Magnetization steps of spins 1 on a ring of 16 with second-neighbour bonds

All 16 sites have spin s = 1. H = Σ J Sᵢ·Sⱼ over 32 bonds:
J = 4 on 1–3, 1–15, 2–4, 2–16, 3–5, 4–6, 5–7, 6–8, 7–9, 8–10, 9–11, 10–12, 11–13, 12–14, 13–15, 14–16
J = 1 on 1–2, 1–16, 2–3, 3–4, 4–5, 5–6, 6–7, 7–8, 8–9, 9–10, 10–11, 11–12, 12–13, 13–14, 14–15, 15–16
Bound the lowest energy E(S) of each total spin. With M the total Sᶻ, which M are provably the ground state's in H − hM?

Bounds on E(S) are rounded outwards (lower ones down, upper ones up). Gaps, steps and percentages come from the printed numbers.

The polarized state has E(16) = 16×1 + 16×4 = 80. A magnon Σ uᵢS⁻ᵢ lowers this by ε if εuᵢ = Σⱼ J sⱼ(uᵢ − uⱼ). Here Σⱼ J sⱼ is 10 on every site, which leads to ε(ε − 4)(ε − 18)²(ε² − 20ε + 98)²(ε⁴ − 40ε³ + 532ε² − 2608ε + 3778)² = 0. The largest ε is 18 (2-fold). With each spin split into 2s spins 1/2, magnons are bosons whose hard cores and SᶻSᶻ repulsion (J > 0) only raise the energy, so E(16 − k) ≥ 80 − 18k, and ε is the saturation field. A mode with this ε has u = 1 on {1,5,9,13} and −1 on {3,7,11,15}, and 0 elsewhere.

For S = 4, split H − 1.5M into solvable pieces and their symmetry images, whose minima add up to a lower bound. S(A) sums the spins on the sites A, and a ⊗ b → c gives the sizes of two spins and of their sum. M′ is a piece's own M:
  1.75 S₁·S(3,15) is least at 1 ⊗ 2 → 1: 1.75×(−3) = −5.25 [16 images]
  0.25 S(1,2,3)² − 0.5M′ is least at spin 0: 0.25×0 − 0.5×0 = 0 [16 images]
Bonds in several pieces get their full J: 2×0.5 = 1 on 1–2; 2×1.75 + 0.5 = 4 on 1–3 (and bonds equivalent by symmetry). The pieces' fields total 3×0.5 = 1.5 on every site. Subtract the squares' s(s+1) terms, 24. The sum is −16×5.25 − 24 = −108, so at M = S, E(S) ≥ −108 + 1.5S.

A moment bound minimizes ⟨H⟩ requiring only ⟨O†O⟩ ≥ 0 for spin polynomials O of a given degree (at degree 3, scalars and vectors on connected sites), and that S² acts as S(S+1) in the moments used. From degree 2 it also uses two facts about a sector's lowest state: ⟨[H, Sᵢ·Sⱼ×Sₖ]⟩ = 0, and ⟨[O, [H, O]]⟩ ≥ 0 for O = Σ c Sᵢ·Sⱼ. At S = 4 the sizes are 8 (<0.1 s), 284 (0.6 s) and 1324 (4 s) moments. Certified bounds on E(S), with the pieces retuned for each S:
S | multiplets | magnons ≥ | pieces ≥ | degree 1 ≥ | degree 2 ≥ | degree 3 ≥ | trial ≤
15 | 15 | 62.00 | 61.50 | 6.99 | 60.50 | 61.96 | 62.00
14 | 120 | 44.00 | 43.00 | −9.88 | 42.13 | 44.07 | 44.23
13 | 664 | 26.00 | 24.50 | −25.63 | 24.90 | 26.85 | 27.65
12 | 2820 | 8.00 | 6.00 | −40.26 | 8.80 | 10.71 | 11.32
11 | 9708 | −10.00 | −12.50 | −53.76 | −6.15 | −4.29 | −3.06
10 | 28,000 | −28.00 | −30.00 | −66.13 | −19.95 | −18.14 | −17.19
9 | 69,120 | −46.00 | −47.00 | −77.38 | −32.60 | −30.85 | −29.34
8 | 148,122 | −64.00 | −64.00 | −87.51 | −44.07 | −42.42 | −41.23
7 | 278,070 | −82.00 | −74.00 | −96.51 | −54.36 | −52.85 | −51.18
6 | 459,576 | −100.00 | −84.00 | −104.38 | −63.46 | −62.10 | −60.85
5 | 669,240 | −118.00 | −93.50 | −111.13 | −71.34 | −70.15 | −68.49
4 | 854,880 | −136.00 | −102.00 | −116.76 | −78.00 | −76.97 | −75.83
3 | 945,504 | −154.00 | −103.50 | −121.26 | −83.40 | −82.50 | −80.96
2 | 877,320 | −172.00 | −105.00 | −124.63 | −87.52 | −86.73 | −85.82
1 | 625,992 | −190.00 | −106.50 | −126.88 | −90.32 | −89.62 | −88.51
0 | 227,475 | −208.00 | −108.00 | −128.01 | −91.74 | −91.15 | −90.91

Relative to the spectrum's width, about 80 + 90.91 = 170.91, the worst gaps to the trial energies are 69% for magnons (at S = 0), 15% for pieces (at S = 4), 32% for degree 1 (at S = 15), 1.9% for degree 2 (at S = 9) and 0.98% for degree 3 (at S = 7).

M = S is lowest wherever its trial energy − hS is below the lower bound − hS′ of every other spin S′. That proves these steps below saturation:
  M = 0 between h = 0 and −89.62 + 90.91 = 1.29
  M = 14 between h = 44.23 − 26.85 = 17.38 and 62 − 44.23 = 17.77
  M = 15 between h = 62 − 44.07 = 17.93 and 80 − 62 = 18
The widest of these, at M = 0, spans 7.2% of the saturation field. The table leaves M = 1, 2, 3, 4, 5, 6, 7, 8, 9, 10, 11, 12 and 13 undecided.